A biaxial molecular magnet of spin 6 in a field along its easy axis: bounds from sums of squares

A giant spin has the anisotropy D S_z² + E′(S_x² − S_y²), with D = 1 and E′ = −0.2, so that x is its easy axis and z its hard one. The Zeeman field is (10, 0, 0). On the 13 states of S = 6, with [S_x, S_y] = iS_z,
H = −0.2 S_x² + 0.2 S_y² + S_z² − 10 S_x.
Bound the lowest eigenvalue E.

Bounds are rounded outwards (lower ones down, upper ones up). Gaps and percentages come from the printed numbers, unless stated otherwise.

A coherent state along the unit vector n has ⟨S_x²⟩ = 33 n_x² + 3, so ⟨H⟩ = −6.6 n_x² + 6.6 n_y² + 33 n_z² − 60 n_x + 3. At n = (1, 0, 0), E ≤ −63.600. At the unrounded minimum the curvatures of ⟨H⟩/S are 14.40 and 23.20, so harmonic fluctuations would lower its −63.6000 by (√23.20 − √14.40)²/4, to −63.8611 (uncertified). With m the projection on the unrounded best n, the states m = 5 and 4 lie 18.8 and 36.0 above m = 6, and |⟨6|H|4⟩| ≈ 3.25. Mixing m ≥ 4 gives E ≤ −63.8909, m ≥ 2 gives E ≤ −63.8962 and m ≥ −2 gives E ≤ −63.8963.

Berezin–Lieb. H is an integral over coherent-state projectors, which resolve the identity, of a function found by S_x → 7 n_x and S_x² → 7·7.5 n_x² − 3.5. So E is at least that function's minimum on the sphere. The function is −10.5 n_x² + 10.5 n_y² + 52.5 n_z² − 70 n_x − 3.5. Adding 45.675 (n² − 1) and completing squares, E ≥ −3.5 − 45.675 − 35²/35.175 ≥ −84.001.

Real squares. Adding 0.97 times the Casimir S_x² + S_y² + S_z² = 42 gives H + 40.74 = 0.77 S_x² + 1.17 S_y² + 1.97 S_z² − 10 S_x. Completing each square, E ≥ −40.74 − 5²/0.77 ≥ −73.208. Equality would need the sharp values S_x ≈ 6.49, S_y = 0 and S_z = 0, against ΔS_y ΔS_z ≥ |⟨S_x⟩|/2 ≈ 3.245.

Complex squares are positive too, and bring in the commutators:
A = 0.714 S_x − 4.27, A†A = 0.509796 S_x² − 6.09756 S_x + 18.2329,
B = 1.914 S_z − 1.46 iS_y, B†B = 2.1316 S_y² + 3.663396 S_z² − 2.79444 S_x.
With 0.914 times the Casimir,
H + 38.388 = 0.714 S_x² + 1.114 S_y² + 1.914 S_z² − 10 S_x = A†A/0.714 + B†B/1.914 + r S_y² − 4.27²/0.714,
where r = 1.114 − 1.46²/1.914 ≈ 0.00031 > 0. So E ≥ −38.388 − 4.27²/0.714 ≥ −63.925.

Diagonalization gives E ≤ −63.896353, which is about 0.296 below the best coherent state's −63.6000. Gaps are shares of that 0.296. The ground state's unrounded moments give ⟨A†A/0.714⟩ ≈ 0.024, ⟨B†B/1.914⟩ ≈ 0.0024 and ⟨r S_y²⟩ ≈ 0.0012. The harmonic estimate is too high by 12%. The best sums of squares of polynomials of degree d in the spin give these bounds, beside the (uncertified) moments of their dual solutions. Each row has its own certificate, which isn't printed, so d = 1 can beat the rounded squares above.
d | operators | E ≥ | gap | ⟨S_x²⟩ | ⟨S_y²⟩ | ⟨S_z²⟩ | ⟨S_x⟩ | time
1 | 4 | −63.923049 | 9.0% | 35.80 | 3.92 | 2.28 | 5.98 | 30 ms
2 | 9 | −63.896354 | 0.00034% | 35.83 | 3.83 | 2.34 | 5.98 | 70 ms
exact | – | −63.896354 | – | 35.83 | 3.83 | 2.34 | 5.98 | –

For other spins, with the linear terms multiplied by S/6, the energy, that scale and each method's gap are below. The row S = 6 uses the figures above, and the others unrounded ones.
S | E ≤ | scale | Berezin–Lieb | real squares | d = 1 | d = 2
3 | −15.146 | 0.147 | 7113% | 3112% | 18% | ≤0.01%
6 | −63.896 | 0.296 | 6792% | 3146% | 9.0% | 0.00034%
12 | −262.194 | 0.595 | 6624% | 3161% | 4.5% | ≤0.01%
24 | −1061.991 | 1.19 | 6546% | 3173% | 2.2% | ≤0.01%